Local energies for two electrons on a graph of six sites and nine bonds

The bonds ⟨ij⟩ are 1–2, 2–3, 2–4, 3–4, 3–5, 3–6, 4–5, 4–6, 5–6. An up and a down electron hop with amplitude −t, and have energy U on the same site and V on bonded sites. Enclose the lowest eigenvalue E₀ for
  (a) t = 2; U = 3; V = 3
  (b) t = 1; U = 3; V = −1

Bounds are rounded outwards (lower ones down, upper ones up). Percentages come from the rounded numbers as printed.

(a) Let ψ depend on the particles' sites, in the order named. No off-diagonal element is positive, so by Perron–Frobenius some ground state is nonnegative and has every symmetry. Up to the site permutations (3 4) and (5 6), and exchanging the electrons, the amplitudes (with their weights) are ψ₁ on [1,1] (1), ψ₂ on [1,2] (2), ψ₃ on [1,3] (4), ψ₄ on [1,5] (4), ψ₅ on [2,2] (1), ψ₆ on [2,3] (4), ψ₇ on [2,5] (4), ψ₈ on [3,3] (2), ψ₉ on [3,4] (2), ψ₁₀ on [3,5] (8), ψ₁₁ on [5,5] (2), ψ₁₂ on [5,6] (2). The weight w counts the configurations that share an amplitude. H is symmetric for the squared norm Σ wψ², and ⟨H⟩ = Σ wψ(Hψ)/Σ wψ². On the amplitudes, H acts as
  (Hψ)₁ = 3ψ₁ − 4ψ₂
  (Hψ)₂ = −2ψ₁ + 3ψ₂ − 4ψ₃ − 2ψ₅
  (Hψ)₃ = −2ψ₂ − 2ψ₃ − 4ψ₄ − 2ψ₆
  (Hψ)₄ = −4ψ₃ − 2ψ₄ − 2ψ₇
  (Hψ)₅ = −4ψ₂ + 3ψ₅ − 8ψ₆
  (Hψ)₆ = −2ψ₃ − 2ψ₅ + ψ₆ − 4ψ₇ − 2ψ₈ − 2ψ₉
  (Hψ)₇ = −2ψ₄ − 4ψ₆ − 2ψ₇ − 4ψ₁₀
  (Hψ)₈ = −4ψ₆ + 3ψ₈ − 4ψ₉ − 8ψ₁₀
  (Hψ)₉ = −4ψ₆ − 4ψ₈ + 3ψ₉ − 8ψ₁₀
  (Hψ)₁₀ = −2ψ₇ − 2ψ₈ − 2ψ₉ − ψ₁₀ − 2ψ₁₁ − 2ψ₁₂
  (Hψ)₁₁ = −8ψ₁₀ + 3ψ₁₁ − 4ψ₁₂
  (Hψ)₁₂ = −8ψ₁₀ − 4ψ₁₁ + 3ψ₁₂
The row sums are −1, −5, −10, −8, −9, −11, −12, −13, −13, −11, −9, −9, so E₀ ≥ −13 (Gershgorin).

For any positive ψ, the lowest level is a weighted average of the entry-by-entry ratios Hψ/ψ, as the overlap of ψ with that nonnegative ground state shows. So the least ratio is a lower bound (Barta), while ⟨H⟩ is an upper bound. ψ = (1, 2, 3, 3, 4, 5, 5, 6, 6, 5, 4, 4) gives Hψ = (−5, −16, −32, −28, −36, −53, −56, −66, −66, −55, −44, −44), with ratios of about −5, −8, −10.67, −9.33, −9, −10.6, −11.2, −11, −11, −11, −11, −11. The least gives E₀ ≥ −56/5 = −11.2, and ⟨H⟩ = (−5 − 64 − 384 − 336 − 144 − 1060 − 1120 − 792 − 792 − 2200 − 352 − 352)/(1 + 8 + 36 + 36 + 16 + 100 + 100 + 72 + 72 + 200 + 32 + 32) = −7601/705 ≤ −10.7815.

ψ = (1, 3, 6, 5, 7, 10, 10, 12, 12, 10, 8, 8) gives Hψ = (−9, −31, −58, −54, −71, −104, −110, −132, −132, −110, −88, −88), with ratios of about −9, −10.33, −9.67, −10.8, −10.14, −10.4, −11, −11, −11, −11, −11, −11. The least gives E₀ ≥ −11, and ⟨H⟩ = (−9 − 186 − 1392 − 1080 − 497 − 4160 − 4400 − 3168 − 3168 − 8800 − 1408 − 1408)/(1 + 18 + 144 + 100 + 49 + 400 + 400 + 288 + 288 + 800 + 128 + 128) = −7419/686 ≤ −10.8148.

Hence −11 ≤ E₀ ≤ −10.8148, a gap of 1.7% of the trial energy's depth below the best unsymmetrized configuration (at 0). Numerically (uncertified) E₀ ≈ −10.8408, so the lower bound has 86% of the slack.

(b) Now
  (Hψ)₁ = 3ψ₁ − 2ψ₂
  (Hψ)₂ = −ψ₁ − ψ₂ − 2ψ₃ − ψ₅
  (Hψ)₃ = −ψ₂ − ψ₃ − 2ψ₄ − ψ₆
  (Hψ)₄ = −2ψ₃ − ψ₄ − ψ₇
  (Hψ)₅ = −2ψ₂ + 3ψ₅ − 4ψ₆
  (Hψ)₆ = −ψ₃ − ψ₅ − 2ψ₆ − 2ψ₇ − ψ₈ − ψ₉
  (Hψ)₇ = −ψ₄ − 2ψ₆ − ψ₇ − 2ψ₁₀
  (Hψ)₈ = −2ψ₆ + 3ψ₈ − 2ψ₉ − 4ψ₁₀
  (Hψ)₉ = −2ψ₆ − 2ψ₈ − ψ₉ − 4ψ₁₀
  (Hψ)₁₀ = −ψ₇ − ψ₈ − ψ₉ − 3ψ₁₀ − ψ₁₁ − ψ₁₂
  (Hψ)₁₁ = −4ψ₁₀ + 3ψ₁₁ − 2ψ₁₂
  (Hψ)₁₂ = −4ψ₁₀ − 2ψ₁₁ − ψ₁₂
The row sums are 1, −5, −5, −4, −3, −8, −6, −5, −9, −8, −3, −7, so E₀ ≥ −9.

ψ = (1, 2, 2, 2, 2, 4, 4, 4, 6, 5, 3, 4) gives Hψ = (−1, −9, −12, −10, −14, −30, −24, −28, −42, −36, −19, −30), with ratios of about −1, −4.5, −6, −5, −7, −7.5, −6, −7, −7, −7.2, −6.33, −7.5. The least gives E₀ ≥ −15/2 = −7.5, and ⟨H⟩ = (−1 − 36 − 96 − 80 − 28 − 480 − 384 − 224 − 504 − 1440 − 114 − 240)/(1 + 8 + 16 + 16 + 4 + 64 + 64 + 32 + 72 + 200 + 18 + 32) = −117/17 ≤ −6.8823.

ψ = (1, 3, 4, 4, 6, 13, 11, 14, 20, 17, 10, 15) gives Hψ = (−3, −18, −28, −23, −40, −92, −75, −92, −142, −121, −68, −103), with ratios of about −3, −6, −7, −5.75, −6.67, −7.08, −6.82, −6.57, −7.1, −7.12, −6.8, −6.87. The least gives E₀ ≥ −121/17 ≥ −7.1177, and ⟨H⟩ = (−3 − 108 − 448 − 368 − 240 − 4784 − 3300 − 2576 − 5680 − 16456 − 1360 − 3090)/(1 + 18 + 64 + 64 + 36 + 676 + 484 + 392 + 800 + 2312 + 200 + 450) ≤ −6.9879.

Hence −7.1177 ≤ E₀ ≤ −6.9879, a gap of 2.2% of the trial energy's depth below the best unsymmetrized configuration (at −1). Numerically E₀ ≈ −6.9963, so the lower bound has 94% of the slack.